Second-order perturbation theory made rigorous: a lower bound on the ³S energy of Si¹²⁺

In Si¹²⁺, N = 2 electrons move around a fixed nucleus of charge Z = 14. In atomic units their nonrelativistic Hamiltonian is H = h₁ + h₂ + 1/r₁₂, with h = −½∇² − Z/r. We bound E, the lowest energy with total spin S = 1, orbital angular momentum L = 0 and even parity, in the continuum and not just in a basis set. H conserves those and the z components of S and L, so we fix them all. States and levels of H always mean those of this sector. Working is shown rounded, but the final bounds have been verified in interval arithmetic from the exact integrals. Bounds on E are rounded outwards, and the windows between them come from the printed numbers. Some other working uses unrounded values, so its last digits may not match, and a number printed as zero may only be small.

Shells and pairs
The levels of h are −Z²/2n², which is −98 for the K shell (1s) and −24.5 for the L shell (2s and 2p). Call everything orthogonal to them external, or X. There h ≥ −Z²/18 = −10.889. All the spins are parallel, so the K shell holds at most one electron. The lowest occupation of the shells is KL, with a one-electron energy of −(5/8)Z² = −122.5. Its only ³S term comes from the configuration 1s 2s. Call it Φ. Here are the hydrogenic pair states ψ, with the mean number of pairs that Φ has in each. The last column is the squared norm of the part of ψ/r₁₂ in which both electrons are external.
pair | number | ⟨r₁₂⟩ | ⟨1/r₁₂⟩ | both external
1s2s ³S | 1 | 0.4473 | 2.631 | 0.194

The upper bound
Summed over the pairs, the repulsion is 2.631, so the hydrogenic state has the energy −119.869. With Z − q in place of Z in its orbitals, it has −(5/8)(Z² − q²) + 0.1879(Z − q). That is least at q = 0.150, and gives E ≤ −119.883. Hydrogenic orbitals with the separate charges 14 for 1s and 13.6 for 2s, made orthogonal in order of n, give E ≤ −119.908.

Floors under the other states
Bazley's inequality says that 1/r₁₂ ≥ Π(Π r₁₂ Π)⁻¹Π for any projector Π on pair states. Take Π to project on the KL pair states. The resulting Hamiltonian conserves the occupation of the shells. A pair within Π keeps a repulsion of 1/⟨r₁₂⟩. All other pairs keep nothing.

Each other occupation that occurs in the sector has a floor under its energy.
occupation | floor
KX | −108.889
LX | −35.389
X² | −21.778
Φ itself keeps a repulsion of 2.236, for an energy of −120.264. So far, then, E ≥ −120.265.

Treating Φ exactly
We needn't give up any repulsion in Φ. Let μ = ⟨Φ|H|Φ⟩ = −119.869, and let R = (H − μ)Φ be the residual. Divide the states orthogonal to Φ into parts, such that H is at least the operator that equals μ + g_c on part c, and let w_c be the squared norm of R in that part. For a state aΦ + Σ χ_c, completing the square in each χ_c gives
⟨H − μ + x⟩ ≥ x|a|² + Σ [2 Re(a⟨χ_c|R⟩) + (x + g_c)|χ_c|²] ≥ [x − Σ w_c/(x + g_c)]|a|².
So E ≥ μ − x whenever every x + g_c is positive and x ≥ Σ w_c/(x + g_c). This is the Feshbach–Schur, or Löwdin, bound. Each gap g_c is a floor less μ.

Since Φ is an eigenstate of Σ h_i, R is just the part of (Σ 1/r_ij)Φ that is orthogonal to Φ. Its weight in KX can be estimated from the spherical mean Y(r) of the potential that an outer electron feels from the other. The external part of Y times its orbital has a squared norm of ⟨Y²⟩ less the part within K and L, which is 12.99 − 10.20 = 2.79 for 2s. That adds up to 2.79 over the outer electrons, and with exchange and the other moves it is 1.12. Its whole squared norm is the variance σ² = 1.55, and the lowest gap is g = 10.98. Temple's inequality would give x = σ²/g = 0.142. Our inequality with a single part needs x(x + 10.98) = 1.55, or x = 0.140. But not all of R lies at the lowest floor. With one part for each occupation, x = 0.106:
part | weight w | gap g | w/(x + g)
KX | 1.12 | 10.98 | 0.101
LX | 0.242 | 84.48 | 0.003
X² | 0.194 | 98.09 | 0.002

Step 1
We can divide a part further by the hydrogenic shell n of its external electrons, counting the continuum as n = ∞. Beyond shell n, each has h ≥ −Z²/2(n + 1)². At each step we try separating the next shell wherever we can, as far as n = 4 for one external electron and n = 3 for two.

The Hamiltonian H′ behind the floors discards D = H − H′ ≥ 0, whose mean in Φ is Δ = 2.631 − 2.236 = 0.395. With P = |Φ⟩⟨Φ|, our bound amounts to dropping (1 − P)D(1 − P). If we drop (1 − τP)D(1 − τP) instead, R is multiplied by τ, and Φ loses (1 − τ)²Δ. Writing s = Σ w_c/(x + g_c), the condition becomes x ≥ (1 − τ)²Δ + τ²s, which at the best τ is x ≥ sΔ/(s + Δ).

try | x falls by
separate n = 3 in KX | 0.022
separate n = 3 in LX | 0.000
separate n = 3 in X² | 0.000
use the discarded repulsion | 0.022
So we use the discarded repulsion. Then x = 0.084, with s = 0.106.

Step 2
try | x falls by
separate n = 3 in KX | 0.014
separate n = 3 in LX | 0.000
separate n = 3 in X² | 0.000
So we separate n = 3 in KX. Then x = 0.069, with:
part | weight w | gap g | w/(x + g)
KX with n = 3 for X | 0.303 | 10.98 | 0.027
KX with n ≥ 4 for X | 0.815 | 15.74 | 0.052

Step 3
The floors don't need any repulsion in Φ. So where Π would put a pair's electron back in the L shell to make KL, we can instead project on pairs with that electron in shell n = 3. The largest eigenvalue of r₁₂ is under 13.62/Z with a K partner, so that shell's floor in KX rises by 14(1/13.62) = 1.028. But Φ then keeps no repulsion, so Δ grows to 2.631.

try | x falls by
separate n = 4 in KX | 0.004
separate n = 3 in LX | 0.000
separate n = 3 in X² | 0.000
let the n = 3 electron of KX feel the repulsion | −0.010
So we separate n = 4 in KX. Then x = 0.065, with:
part | weight w | gap g | w/(x + g)
KX with n = 4 for X | 0.0913 | 15.74 | 0.006
KX with n ≥ 5 for X | 0.724 | 17.95 | 0.040

Step 4
try | x falls by
separate n = 3 in LX | 0.000
separate n = 3 in X² | 0.000
let the n = 3 electron of KX feel the repulsion | −0.008
We keep a try only if it lowers x by at least 0.002, before rounding. Here none does, so we stop.

The proof
Take x = 0.066. The lowest gap of any state is 10.98, so every x + g_c is positive, and Σ w_c/(x + g_c) = 0.30277/11.046 + 0.091290/15.810 + 0.72406/18.015 + 0.24207/84.546 + 0.19368/98.157 = 0.0782. With Δ = 0.3951, that makes sΔ/(s + Δ) = 0.0653 ≤ x. So E ≥ μ − 0.066, with μ ≥ −119.869.

Result
−119.935 ≤ E ≤ −119.908. The window of 0.027 is 1.0% of the hydrogenic state's repulsion, where Bazley's inequality alone left 0.357.